Choosing operators to bound an electron attachment energy: 8 electrons in 6 orbitals of nitrosyl fluoride with its N–F bond stretched to 3.70 Å

Nitrosyl fluoride (FNO, SMILES O=NF), with its N–F bond stretched from 1.49 to 3.70 Å. Bond lengths in Å: O–N 1.14. We keep 8 electrons in 6 localized RHF/cc-pVDZ orbitals, and freeze the other 16. Filled in the mean field: 1 = σ(N–F), 2 = sp(N), 3 = π(O–N), 4 = p(F). Empty: 5 = π*(O–N), 6 = σ*(O–N–F).

Let a_p and b_p remove an up and a down electron from orbital p, and E_pq = a_p†a_q + b_p†b_q. Then H = Σ h_pq E_pq + ½ Σ (pq|rs) (E_pq E_rs − δ_qr E_ps) is defined by these rounded integrals, with h_pq = h_qp and (pq|rs) = (qp|rs) = (rs|pq). Any others are set to zero. That can drop small repulsion integrals, apart from their mean field, which we add to h. With that and the rounding, this H is only a model of the active space. Energies are in millihartree.
h11 = −3068, h22 = −3409, h33 = −3015, h44 = −3116, h55 = −2831, h66 = −2969, h12 = −19, h16 = 81, h26 = −42, h35 = 249, h45 = −6
(11|11) = 649, (11|22) = 225, (11|33) = 190, (11|44) = 673, (11|55) = 206, (11|66) = 303, (22|22) = 801, (22|33) = 450, (22|44) = 146, (22|55) = 592, (22|66) = 526, (33|33) = 637, (33|44) = 129, (33|55) = 583, (33|66) = 478, (44|44) = 878, (44|55) = 135, (44|66) = 244, (55|55) = 630, (55|66) = 511, (66|66) = 511
(12|12) = 16, (13|13) = 2, (14|14) = 36, (15|15) = 4, (16|16) = 159, (23|23) = 31, (25|25) = 87, (26|26) = 74, (35|35) = 179, (36|36) = 14, (46|46) = 7, (56|56) = 22
(11|12) = 4, (11|16) = −192, (11|26) = 10, (11|35) = −19, (11|45) = 2, (22|16) = 166, (22|35) = −161, (33|16) = 138, (33|35) = 77, (44|12) = 4, (44|16) = −237, (44|26) = 11, (44|35) = −8, (44|45) = 2, (55|16) = 155, (55|35) = −37, (66|12) = 2, (66|16) = 103, (66|26) = 3, (66|35) = −28
(12|26) = 35, (13|15) = −2, (13|36) = 5, (13|56) = −3, (14|46) = −16, (15|36) = −3, (15|56) = 9, (16|26) = −3, (16|35) = −17, (23|25) = −50, (36|56) = −4

Let E₁ be the lowest energy of this finite-basis H for 8 electrons with total spin 0 (sector 1), and E₂ that for 9 electrons with total spin 1/2 (sector 2), in the same orbitals. To bound E₂ − E₁ we need both energies from both sides. ⟨H⟩ is linear in the moments γ_pq = ⟨E_pq⟩ and Γ(pq|rs) = ⟨E_pq E_rs⟩ − δ_qr γ_ps, the spin-free one- and two-electron reduced density matrices (RDMs). As H is real, we can take the state to be real, with γ_pq = γ_qp and Γ(pq|rs) = Γ(rs|pq) = Γ(qp|sr). Minimizing ⟨H⟩ over all values of the moments that meet a chosen set of necessary conditions is a semidefinite program, and gives a lower bound (the variational 2-RDM method, or bootstrap).

Our operators are the excitations E_pq, the triplet excitations M_pq = √6 b_p†a_q, the singlet pairs S_pq = b_q a_p + b_p a_q, the triplet pairs T_pq = √6 a_q a_p, the hole pairs S† and T†, and c_p = √2 a_p and c†. The square roots only clear fractions. Averaging a state over all directions of its spin leaves γ and Γ unchanged, so we always do so, for trial states too. Then γ and Γ determine the averages of our operators' products. Normal ordering gives
⟨M_pq†M_rs⟩ = 3δ_pr γ_qs − Γ(qp|rs) − 2Γ(qs|rp)
⟨S_pq†S_rs⟩ = Γ(pr|qs) + Γ(ps|qr)
⟨T_pq†T_rs⟩ = Γ(pr|qs) − Γ(ps|qr)
For holes, add 2δ_pq w_rs + 2δ_rs w_pq − δ_ps w_rq − δ_rq w_ps to each Γ(pq|rs), where w = δ − γ.

The N-representability conditions that we impose are:
- Sum rules, two for the number of electrons and one for the total spin: in sector 1, Σ γ_pp = 8, Σ_r Γ(pq|rr) = 7γ_pq and Σ_r Γ(pr|rq) = −2γ_pq, and in sector 2, Σ γ_pp = 9, Σ_r Γ(pq|rr) = 8γ_pq and Σ Γ(pq|qp) = −24.
- Box bounds: 0 ≤ γ_pp ≤ 2, 0 ≤ Γ(pp|qq) ≤ 4, and any other γ is within ±1 and Γ within ±2.
- ⟨A†A⟩ ≥ 0 for each single operator A above.
- The square O†O has ⟨O†O⟩ ≥ 0 for every real combination O of the operators in a chosen basis, so that their moment matrix ⟨A†B⟩ is positive semidefinite. It has a block for each type of operator, and the constant 1 counts as type E. Complete blocks give the P (S, T), Q (S†, T†) and G (E, M) conditions.

This H is small enough to diagonalize, so we do that first. To make a trial state for each sector, we take the main kets of its exact lowest state, and optimize and round their amplitudes. Each trial state, which we don't normalize, gives an upper bound. In its kets, pq creates the singlet pair a_p†b_q† + a_q†b_p†, pp creates a_p†b_p†, and a lone p creates a_p†.
ψ₁ = 20|11 22 33 44⟩ − 16|22 33 44 66⟩ + 15|16 22 33 44⟩ − 4|11 22 44 55⟩ − 3|16 22 44 55⟩ + 3|22 44 55 66⟩ − |11 33 44 55⟩ − |16 33 44 55⟩ + |33 44 55 66⟩
Its energy is U₁ ≈ −15334.574, and its correlation energy, counted from its first ket, is 166. The orbitals hold 1.13, 1.99, 1.93, 2.00, 0.08 and 0.87 electrons.

ψ₂ = 200|11 22 33 44 6⟩ + 74|22 33 44 66 1⟩ − 36|11 22 44 55 6⟩ − 14|11 33 44 55 6⟩ − 14|22 44 55 66 1⟩ − 5|33 44 55 66 1⟩ + 3|11 22 36 44 5⟩ + 3|13 22 44 66 5⟩
Its energy is U₂ ≈ −15366.083, and its correlation energy, counted from the determinant of its most occupied natural orbitals, is 39. The orbitals hold 1.88, 1.99, 1.94, 2.00, 0.07 and 1.12 electrons. We also solve each sector with complete blocks beforehand, and use those bounds and the exact energies to decide when to stop.

Each sector's gap is its U minus its lower bound, a gain is a rise of that bound, and the window on E₂ − E₁ is the sum of the two gaps. We use one basis for both sectors. We start from 61 operators, and add 7 by a quick search in sector 1 that, after each solve, takes the candidate with the highest estimated gain per operator. That gives this basis:
Complete blocks: c, c†
Block E: 1, E11, E16, E21, E22, E24, E26, E33, E35, E42, E44, E45, E53, E55, E61, E66
Block M: M11, M16, M22, M24, M33, M35, M41, M42, M44, M46, M53, M55, M61, M66
Block S: S11, S15, S16, S22, S24, S33, S35, S44, S55, S56, S66
Block S†: S11†, S16†, S22†, S24†, S33†, S35†, S44†, S55†, S66†
Block T: T16, T24, T35
Block T†: T16†, T24†, T35†
The bounds are then −15394.0 and −15391.27.

At each step we look for single operators or groups of up to three that would rule out either sector's minimizer, and shortlist them by cheap estimates that use the trial states. We try each candidate by solving both sectors again, and keep the one that narrows the window most per operator. Those that we show or work through are picked afterwards: the winner, the best for each sector alone, and a sample that favours the better ones. We give each with the lowest eigenvalue that its block would have at each sector's minimizer. It can gain only where that is negative. Choices are made before rounding, and ties or very near ties are broken arbitrarily. Gains, losses and computed bounds follow from the rounded gaps, so a very small gain or loss shows as zero. Moments, matrix entries, weights and other diagnostics are each rounded from unrounded values, so they can disagree in the last digits, or show as zero when small. Numbers are computed in floating point unless they are called proved. Proved bounds are rounded outwards, and their differences come from the printed numbers. By the minimizer we mean the optimal moments, taken near their analytic centre if they aren't unique.

The dual solution is a certificate: it writes ⟨H⟩ as the bound plus nonnegative terms, such as weighted squares. A term's slack is its value in ψ, so the slacks add up to the gap and show where the bound, or ψ, falls short. In a tight certificate, an operator's square can therefore have a large weight only if the operator nearly annihilates ψ. A certificate's split into squares isn't unique, so squares that we quote in different places can come from different splits.

Step 1. The gaps are 59.4 and 25.19. We try 28 candidates, and show 9.
The minimizer in sector 2 has Γ(16|61) = −0.74 (−1.00 in ψ₂; coefficient 159 in ⟨H⟩, counting every term with this moment) and Γ(11|22) = 3.50 (3.74 in ψ₂). For A = T12† and B = T16†,
⟨A†A⟩ = 6 − 3γ11 − 3γ22 + Γ(11|22) − Γ(12|21) = 0
⟨A†B⟩ = −3γ26 + Γ(11|26) − Γ(12|61) = 0.15, ⟨B†B⟩ = 6 − 3γ11 − 3γ66 + Γ(11|66) − Γ(16|61) = 0
So O = A − B has ⟨O†O⟩ = −0.30, against 0.002 in ψ₂.
add | eigenvalue in sector 1 | in sector 2 | gain in sector 1 | in sector 2
E62 | −0.058 | −0.0053 | 0.8 | 0.09
M12 | −0.25 | −0.032 | 0.7 | 0.04
M15, M64, M65 | −0.43 | −0.50 | 3.0 | 1.93
M15, M65 | −0.27 | −0.35 | 3.0 | 1.93
M51 | −0.38 | −0.017 | 0.0 | 0.00
S14†, S46†, S56† | −0.38 | −0.31 | 1.1 | 4.28
S45† | −0.31 | −0.13 | 0.4 | 0.21
T12† | −0.0068 | −0.15 | 0.0 | 0.08
T14† | −0.23 | −0.089 | 0.0 | 0.00
We keep M15 and M65. Since M65 takes an electron from the nearly empty π*(O–N), it nearly annihilates ψ₁, and its square averages to only 0.14 there. The new certificate in sector 1 has M65 in the square of M15 − 0.41 M65, with weight 25.

Step 2. The gaps are 56.4 and 23.26. We try 28 candidates, and show 7.
The minimizer in sector 1 has γ11 = 1.47 (1.13 in ψ₁) and γ55 = 0.33 (0.08 in ψ₁). For A = T14† and B = T25†,
⟨A†A⟩ = 6 − 3γ11 − 3γ44 + Γ(11|44) − Γ(14|41) = 0
⟨A†B⟩ = Γ(12|45) − Γ(15|42) = 0.40, ⟨B†B⟩ = 6 − 3γ22 − 3γ55 + Γ(22|55) − Γ(25|52) = 0.03
So O = A − B has ⟨O†O⟩ = −0.77, against 0 in ψ₁.
add | eigenvalue 1 | eigenvalue 2 | gain 1 | gain 2
E54 | −0.38 | −0.049 | 1.3 | 0.15
M12 | −0.23 | −0.038 | 0.7 | 0.06
S36 | 0 | −0.012 | 0.0 | 0.20
S14†, S46† | −0.029 | −0.091 | 0.0 | 3.67
T14†, T15† | −0.38 | −0.23 | 0.0 | 0.00
T14†, T15†, T25† | −0.52 | −0.25 | 0.2 | 0.01
T14†, T25† | −0.40 | −0.23 | 0.2 | 0.01
We keep S14† and S46†. Since S14† puts an electron into the nearly full p(F), it nearly annihilates ψ₂, and its square averages to about 0 there. The new certificate in sector 2 has S14† in the square of S14† − 0.17 S46†, with weight 162, and its cross terms with S14† supply 55 of the coefficient 162 of γ16 in ⟨H⟩.

Step 3. The gaps are 56.4 and 19.59. We try 26 candidates, and show 10.
The minimizer in sector 2 has γ45 = 0.26 (0.00 in ψ₂; coefficient −12 in ⟨H⟩) and Γ(11|44) = 3.34 (3.76 in ψ₂). For A = T14†, B = T15† and C = T46†,
⟨A†A⟩ = 6 − 3γ11 − 3γ44 + Γ(11|44) − Γ(14|41) = 0
⟨A†B⟩ = −3γ45 + Γ(11|45) − Γ(14|51) = −0.46, ⟨B†B⟩ = 6 − 3γ11 − 3γ55 + Γ(11|55) − Γ(15|51) = 0.44
⟨A†C⟩ = 3γ16 + Γ(14|46) − Γ(16|44) = −0.24, ⟨B†C⟩ = Γ(14|56) − Γ(16|54) = 0.15, ⟨C†C⟩ = 6 − 3γ44 − 3γ66 + Γ(44|66) − Γ(46|64) = 0.05
So O = A + 0.5B + 0.4C has ⟨O†O⟩ = −0.47, against 0.087 in ψ₂.
add | eigenvalue 1 | eigenvalue 2 | gain 1 | gain 2
M12 | −0.23 | −0.048 | 0.9 | 0.20
M26 | −0.33 | −0.28 | 0.1 | 0.10
M45 | −0.89 | −1.0 | 0.6 | 0.35
S45 | −0.28 | −0.24 | 0.1 | 0.09
S12† | −0.15 | −0.13 | 0.2 | 0.28
S25† | −0.20 | −0.27 | 0.2 | 0.06
T12† | −0.12 | −0.15 | 0.2 | 0.10
T14† | −0.21 | −0.052 | 0.4 | 0.04
T14†, T15†, T46† | −0.42 | −0.34 | 47.5 | 16.40
T25† | −0.14 | −0.26 | 0.0 | 0.00
We keep T14†, T15† and T46†.

Step 4. The gaps are 8.92 and 3.19. We try 28 candidates, and show 9.
The minimizer in sector 2 has Γ(22|26) = −0.113 (0.00 in ψ₂; coefficient 0 in ⟨H⟩), γ22 = 1.985, Γ(22|22) = 1.985, Γ(22|66) = 2.20 and Γ(26|62) = −1.10. For O = M22 − 0.1 M62,
⟨O†O⟩ = [3γ22 − 3Γ(22|22)] + 0.01[3γ22 − 2Γ(22|66) − Γ(26|62)] + 0.6Γ(22|26) = 0.000 + 0.027 − 0.068 = −0.041, against 0.026 in ψ₂.
add | eigenvalue 1 | eigenvalue 2 | gain 1 | gain 2
E23, E32 | −0.021 | −0.0073 | 1.35 | 0.66
M12 | −0.047 | −0.18 | 0.44 | 0.46
M14 | −0.22 | −0.0011 | 0.16 | 0.00
M23, M32 | −0.065 | −0.022 | 1.72 | 0.74
M23, M32, M63 | −0.10 | −0.087 | 1.72 | 0.76
M62 | −0.068 | −0.13 | 0.62 | 0.68
M63 | −0.0020 | −0.0013 | 0.00 | 0.02
S15† | −0.30 | −0.00013 | 0.57 | 0.00
S26† | −0.030 | −0.089 | 0.01 | 0.21
We keep M62, which moves an electron from sp(N) to σ*(O–N–F) and flips its spin.

Step 5. The gaps are 8.30 and 2.509. We try 27 candidates, and show 9.
Sector 1. Terms with most slack, taking at most one from each block: the square of E35 − 0.62 E22 − 0.24 E55 + 1.65 + … with weight 157 has 2.6; the square of S22† − 0.27 S35† + 0.1 S55† + 0.1 S66† + … with weight 171 has 1.5.
The minimizer in sector 2 has Γ(25|56) = −0.04 (0.00 in ψ₂; coefficient 0 in ⟨H⟩) and Γ(12|55) = 0.015 (0.000 in ψ₂; coefficient 0 in ⟨H⟩). For A = M12, B = M55 and C = M62,
⟨A†A⟩ = 3γ22 − 2Γ(11|22) − Γ(12|21) = 0.357
⟨A†B⟩ = −Γ(12|55) − 2Γ(15|52) = −0.015, ⟨B†B⟩ = 3γ55 − 3Γ(55|55) = 0.03
⟨A†C⟩ = −Γ(12|26) − 2Γ(16|22) = 0.968, ⟨B†C⟩ = −2Γ(25|56) − Γ(26|55) = 0.10, ⟨C†C⟩ = 3γ22 − 2Γ(22|66) − Γ(26|62) = 2.66
So O = A + 0.8B − 0.4C has ⟨O†O⟩ = −0.061, against 0.0042 in ψ₂.
add | eigenvalue 1 | eigenvalue 2 | gain 1 | gain 2
M12 | −0.089 | −0.058 | 1.01 | 0.038
M21 | −0.32 | −0.0029 | 0.15 | 0.001
M25 | −0.15 | −0.046 | 0.00 | 0.000
M26 | −0.11 | −0.19 | 0.08 | 0.124
S14, S25 | −0.17 | −0.028 | 0.00 | 0.001
S36 | −0.011 | −0.0052 | 0.06 | 0.034
S15† | −0.33 | −0.00013 | 0.64 | 0.003
S26† | −0.086 | −0.040 | 0.27 | 0.128
T25† | −0.21 | −0.0039 | 0.09 | 0.000
We keep M12, which moves an electron from sp(N) to σ(N–F) and flips its spin.

Step 6. The gaps are 7.29 and 2.471. We try 27 candidates, and show 9.
Sector 2. Slack in each block or other part of the certificate, leaving out any that rounds to zero: single operators 1.00, E 0.60, M 0.40, S 0.19, S† 0.23, T† 0.05.
The minimizer in sector 1 has Γ(45|66) = 0.32 (0.00 in ψ₁; coefficient 0 in ⟨H⟩), γ66 = 0.873, Γ(44|66) = 1.711, Γ(46|64) = −0.83, Γ(46|65) = −0.05, Γ(55|66) = 0.14 and Γ(56|65) = −0.11. For O = M46 + 0.2 M56,
⟨O†O⟩ = [3γ66 − 2Γ(44|66) − Γ(46|64)] + 0.04[3γ66 − 2Γ(55|66) − Γ(56|65)] − 0.4[2Γ(45|66) + Γ(46|65)] = 0.027 + 0.098 − 0.236 = −0.111, against 0.10 in ψ₁.
add | eigenvalue 1 | eigenvalue 2 | gain 1 | gain 2
E12 | −0.00077 | −0.0076 | 0.00 | 0.017
E41, E51 | −0.16 | 0 | 0.08 | 0.000
E54 | −0.027 | −0.000015 | 0.38 | 0.001
M26 | −0.19 | −0.19 | 0.09 | 0.115
M45 | −1.0 | −0.0060 | 0.35 | 0.001
M56 | −0.11 | −0.00012 | 0.00 | 0.001
S13 | −0.0049 | −0.0022 | 0.00 | 0.010
S15† | −0.34 | −0.00013 | 0.63 | 0.003
S26† | −0.034 | −0.038 | 0.15 | 0.149
We keep S15†, which puts a singlet pair into σ(N–F) and π*(O–N).

Step 7. The gaps are 6.66 and 2.468. We try 28 candidates, and show 8.
Sector 2. Terms with most slack: the square of E35 − 0.58 E22 − 0.3 E55 + 1.68 + … with weight 191 has 0.5; the square of S26† with weight 105 has 0.44; the square of M35 + 0.49 M22 − 0.18 M53 − 0.17 M55 + … with weight 59 has 0.34.
The minimizer in sector 1 has Γ(13|32) = 0.080 (0.00 in ψ₁; coefficient 0 in ⟨H⟩), γ11 = 1.16, γ33 = 1.924, Γ(11|22) = 2.28, Γ(12|21) = −1.13, Γ(12|33) = 0.02 and Γ(33|33) = 1.919. For O = M33 + 0.9 M21,
⟨O†O⟩ = [3γ33 − 3Γ(33|33)] + 0.81[3γ11 − 2Γ(11|22) − Γ(12|21)] − 1.8[Γ(12|33) + 2Γ(13|32)] = 0.02 + 0.04 − 0.32 = −0.26, against 0.008 in ψ₁.
add | eigenvalue 1 | eigenvalue 2 | gain 1 | gain 2
M13 | 0 | −0.0013 | 0.00 | 0.020
M21 | −0.20 | −0.074 | 0.31 | 0.080
M25 | −0.031 | −0.012 | 0.00 | 0.001
M26 | −0.19 | −0.19 | 0.09 | 0.114
M45 | −0.18 | −0.0050 | 0.01 | 0.000
S23 | −0.0015 | −0.00072 | 0.00 | 0.000
S26† | −0.023 | −0.038 | 0.11 | 0.148
T13†, T23† | −0.074 | −0.000002 | 0.03 | 0.000
We keep M21, which moves an electron from σ(N–F) to sp(N) and flips its spin. The new certificate in sector 1 has M21 in the square of M33 + 0.93 M55 + 0.78 M44 + 0.47 M66 + 0.43 M21 + …, with weight 4.3, and its cross terms with M21 supply −3.5 of the coefficient −6 of Γ(16|62) in ⟨H⟩.

Step 8. The gaps are 6.35 and 2.388. We try 27 candidates, and show 5.
The minimizer in sector 1 has γ12 = 0.016 (0.000 in ψ₁; coefficient −38 in ⟨H⟩) and γ66 = 0.878 (0.869 in ψ₁). For A = T26† and B = T16†,
⟨A†A⟩ = 6 − 3γ22 − 3γ66 + Γ(22|66) − Γ(26|62) = 0
⟨A†B⟩ = −3γ12 + Γ(12|66) − Γ(16|62) = −0.023, ⟨B†B⟩ = 6 − 3γ11 − 3γ66 + Γ(11|66) − Γ(16|61) = 0.010
So O = A + 0.8B has ⟨O†O⟩ = −0.030, against 0.010 in ψ₁.
add | eigenvalue 1 | eigenvalue 2 | gain 1 | gain 2
E12 | −0.00011 | −0.010 | 0.00 | 0.003
M23, M32 | −0.053 | −0.067 | 1.10 | 0.605
M26 | −0.13 | −0.16 | 0.11 | 0.043
T12† | −0.015 | −0.0025 | 0.00 | 0.002
T26† | −0.019 | −0.0063 | 0.02 | 0.009
We keep M23 and M32. The new certificate in sector 1 has M32 in the square of M23 + 0.4 M32, with weight 33.

Step 9. The gaps are 5.25 and 1.783. We try 26 candidates, and show 6.
The minimizer in sector 2 has Γ(12|55) = 0.029 (0.000 in ψ₂; coefficient 0 in ⟨H⟩) and Γ(11|55) = 0.160 (0.137 in ψ₂). For A = M15, B = M25 and C = M65,
⟨A†A⟩ = 3γ55 − 2Γ(11|55) − Γ(15|51) = 0.029
⟨A†B⟩ = −2Γ(12|55) − Γ(15|52) = −0.037, ⟨B†B⟩ = 3γ55 − 2Γ(22|55) − Γ(25|52) = 0.03
⟨A†C⟩ = −Γ(15|56) − 2Γ(16|55) = 0.067, ⟨B†C⟩ = −Γ(25|56) − 2Γ(26|55) = 0.04, ⟨C†C⟩ = 3γ55 − 2Γ(55|66) − Γ(56|65) = 0.15
So O = A + 0.8B − 0.5C has ⟨O†O⟩ = −0.073, against 0.019 in ψ₂.
add | eigenvalue 1 | eigenvalue 2 | gain 1 | gain 2
M25 | −0.012 | −0.036 | 0.16 | 0.075
M45 | −0.14 | −0.0055 | 0.03 | 0.000
M56 | −0.0028 | −0.00017 | 0.00 | 0.001
S25 | −0.030 | −0.0015 | 0.03 | 0.000
S26† | −0.029 | −0.014 | 0.12 | 0.037
T56† | −0.00082 | −0.0049 | 0.00 | 0.008
We keep M25, which moves an electron from π*(O–N) to sp(N) and flips its spin.

Step 10. The gaps are 5.09 and 1.708. We try 28 candidates, and show 5.
The minimizer in sector 1 has Γ(25|56) = 0.05 (0.00 in ψ₁; coefficient 0 in ⟨H⟩) and Γ(25|25) = −0.16 (−0.11 in ψ₁; coefficient 87 in ⟨H⟩). For A = M25, B = M65 and C = M52,
⟨A†A⟩ = 3γ55 − 2Γ(22|55) − Γ(25|52) = 0.036
⟨A†B⟩ = −Γ(25|56) − 2Γ(26|55) = −0.040, ⟨B†B⟩ = 3γ55 − 2Γ(55|66) − Γ(56|65) = 0.09
⟨A†C⟩ = −3Γ(25|25) = 0.47, ⟨B†C⟩ = −3Γ(25|65) = 0, ⟨C†C⟩ = 3γ22 − 2Γ(22|55) − Γ(25|52) = 5.71
So O = A + 0.4B − 0.1C has ⟨O†O⟩ = −0.019, against 0.032 in ψ₁.
add | eigenvalue 1 | eigenvalue 2 | gain 1 | gain 2
E13, E25, E65 | −0.048 | −0.042 | 0.05 | 0.021
E25, E65 | −0.042 | −0.030 | 0.02 | 0.002
M45 | −0.13 | −0.0040 | 0.03 | 0.000
M52 | −0.022 | −0.011 | 0.57 | 0.403
S25 | −0.021 | −0.010 | 0.02 | 0.002
We keep M52, which moves an electron from sp(N) to π*(O–N) and flips its spin. To see why M25 and M52 go together, note that M25|16 33 44 55⟩ = −M52|16 22 33 44⟩. These kets have amplitudes −1 and 15 in ψ₁, so they cancel in M25 − 0.067 M52. Its square averages to 0.00063 in ψ₁, against 0.021 for M25 alone. The new certificate in sector 1 has M52 in the square of M23 + 0.78 M25 + 0.36 M32 − 0.06 M52, with weight 53, and its cross terms with M52 supply 16 of the coefficient 87 of Γ(25|25) in ⟨H⟩.

Step 11. The gaps are 4.52 and 1.305. We try 28 candidates, and show 5.
Sector 2. Slack by part: single operators 0.27, E 0.42, M 0.47, S 0.11, S† 0.02, T† 0.02.
Sector 2. Terms with most slack: the square of M35 + 0.67 M33 − 0.35 M22 − 0.19 M53 + … with weight 47 has 0.36; the square of S26† with weight 54 has 0.22.
The minimizer in sector 1 has Γ(26|33) = 0.08 (0.00 in ψ₁; coefficient 0 in ⟨H⟩) and Γ(25|56) = 0.021 (0.000 in ψ₁; coefficient 0 in ⟨H⟩). For A = M26, B = M33 and C = M55,
⟨A†A⟩ = 3γ66 − 2Γ(22|66) − Γ(26|62) = 0.03
⟨A†B⟩ = −2Γ(23|36) − Γ(26|33) = −0.035, ⟨B†B⟩ = 3γ33 − 3Γ(33|33) = 0.01
⟨A†C⟩ = −2Γ(25|56) − Γ(26|55) = −0.043, ⟨B†C⟩ = −Γ(33|55) − 2Γ(35|53) = −0.004, ⟨C†C⟩ = 3γ55 − 3Γ(55|55) = 0.03
So O = A + B + 0.8C has ⟨O†O⟩ = −0.086, against 0.010 in ψ₁.
add | eigenvalue 1 | eigenvalue 2 | gain 1 | gain 2
E63, E65 | −0.0060 | −0.0046 | 0.01 | 0.013
M26 | −0.061 | −0.040 | 0.04 | 0.041
M63 | −0.0046 | −0.0040 | 0.00 | 0.045
S25 | −0.0080 | −0.000011 | 0.01 | 0.000
T26† | −0.0038 | −0.0082 | 0.00 | 0.023
We keep M26, which moves an electron from σ*(O–N–F) to sp(N) and flips its spin.

Step 12. The gaps are 4.48 and 1.264. We try 25 candidates, and show 7.
Sector 1. Slack by part: single operators 0.79, E 1.89, M 1.33, S 0.04, S† 0.42, T† 0.01.
Sector 1. Terms with most slack: the square of E35 − 0.62 E22 − 0.54 E55 + 2.44 + … with weight 140 has 1.4; the square of M35 + 0.37 M33 + 0.2 M11 + 0.2 M66 + … with weight 54 has 0.7.
The minimizer in sector 1 has Γ(16|33) = 0.25 (0.21 in ψ₁; coefficient 276 in ⟨H⟩) and Γ(13|31) = −1.14 (−1.09 in ψ₁; coefficient 2 in ⟨H⟩). For A = S13† and B = S36†,
⟨A†A⟩ = 2 − γ11 − γ33 + Γ(11|33) + Γ(13|31) = 0.030
⟨A†B⟩ = −γ16 + Γ(13|36) + Γ(16|33) = 0.057, ⟨B†B⟩ = 2 − γ33 − γ66 + Γ(33|66) + Γ(36|63) = 0.036
So O = A − B has ⟨O†O⟩ = −0.048, against 0.085 in ψ₁.
add | eigenvalue 1 | eigenvalue 2 | gain 1 | gain 2
E12 | −0.00027 | −0.00017 | 0.02 | 0.001
M51 | −0.0032 | −0.00019 | 0.00 | 0.003
M63 | −0.0023 | −0.0033 | 0.01 | 0.045
S13 | −0.0017 | −0.0021 | 0.01 | 0.005
S26 | −0.0025 | −0.00059 | 0.00 | 0.000
S12† | −0.010 | −0.0053 | 0.02 | 0.010
S13†, S36† | −0.039 | −0.0014 | 0.33 | 0.016
We keep S13† and S36†.

With 18 operators added, the gaps are 4.15 and 1.248. We stop here, because little is left to gain in this way. Complete blocks would leave 3.54 and 0.766.

The sum-of-squares certificate for the conditions that we chose, rounded to rational numbers and verified in exact arithmetic, proves E₁ ≥ −15338.73. These are some of its main squares:
weight | operator | slack
181 | E35 − 0.32 E22 − 0.25 E55 + 1.14 + … | 1.16
153 | S11† − 0.83 S16† + 0.18 S66† + 0.03 S22† + … | 0.03
152 | E22 + 0.97 E55 + 0.9 E33 − 4.72 + … | 0.16
114 | M33 + 0.88 M55 + 0.75 M11 + 0.73 M44 + … | 0.27
Note that S16†|16 22 33 44⟩ = −S11†|22 33 44 66⟩. These kets have amplitudes 15 and −16 in ψ₁, so they cancel in S16† − 0.94 S11†. Its square averages to 0.0001 in ψ₁, against 0.82 for S16† alone.

The sum-of-squares certificate for the conditions that we chose, rounded to rational numbers and verified in exact arithmetic, proves E₂ ≥ −15367.332. These are some of its main squares:
weight | operator | slack
145 | S35† + 0.67 S33† + 0.11 S55† − 0.03 S22† + … | 0.005
103 | E35 − 0.49 E22 − 0.45 E55 + 2.03 + … | 0.18
69 | M35 + 0.34 M33 − 0.18 M53 + 0.04 M22 + … | 0.27
36 | M16 − 0.37 M66 + 0.29 M11 − 0.21 M33 + … | 0.03
Note that S33†|11 22 44 55 6⟩ = S55†|11 22 33 44 6⟩. These kets have amplitudes −36 and 200 in ψ₂, so they cancel in S33† + 0.18 S55†. Its square averages to less than 0.0001 in ψ₂, against 0.13 for S33† alone.

With the trial states, we have proved −15338.73 ≤ E₁ ≤ −15334.57 and −15367.34 ≤ E₂ ≤ −15366.08, and so −32.77 ≤ E₂ − E₁ ≤ −27.35. In particular, sector 2 is the lower. This holds for this rounded H, and is not a bound for the real molecule. Our earlier diagonalization gave E₂ − E₁ ≈ −30.04.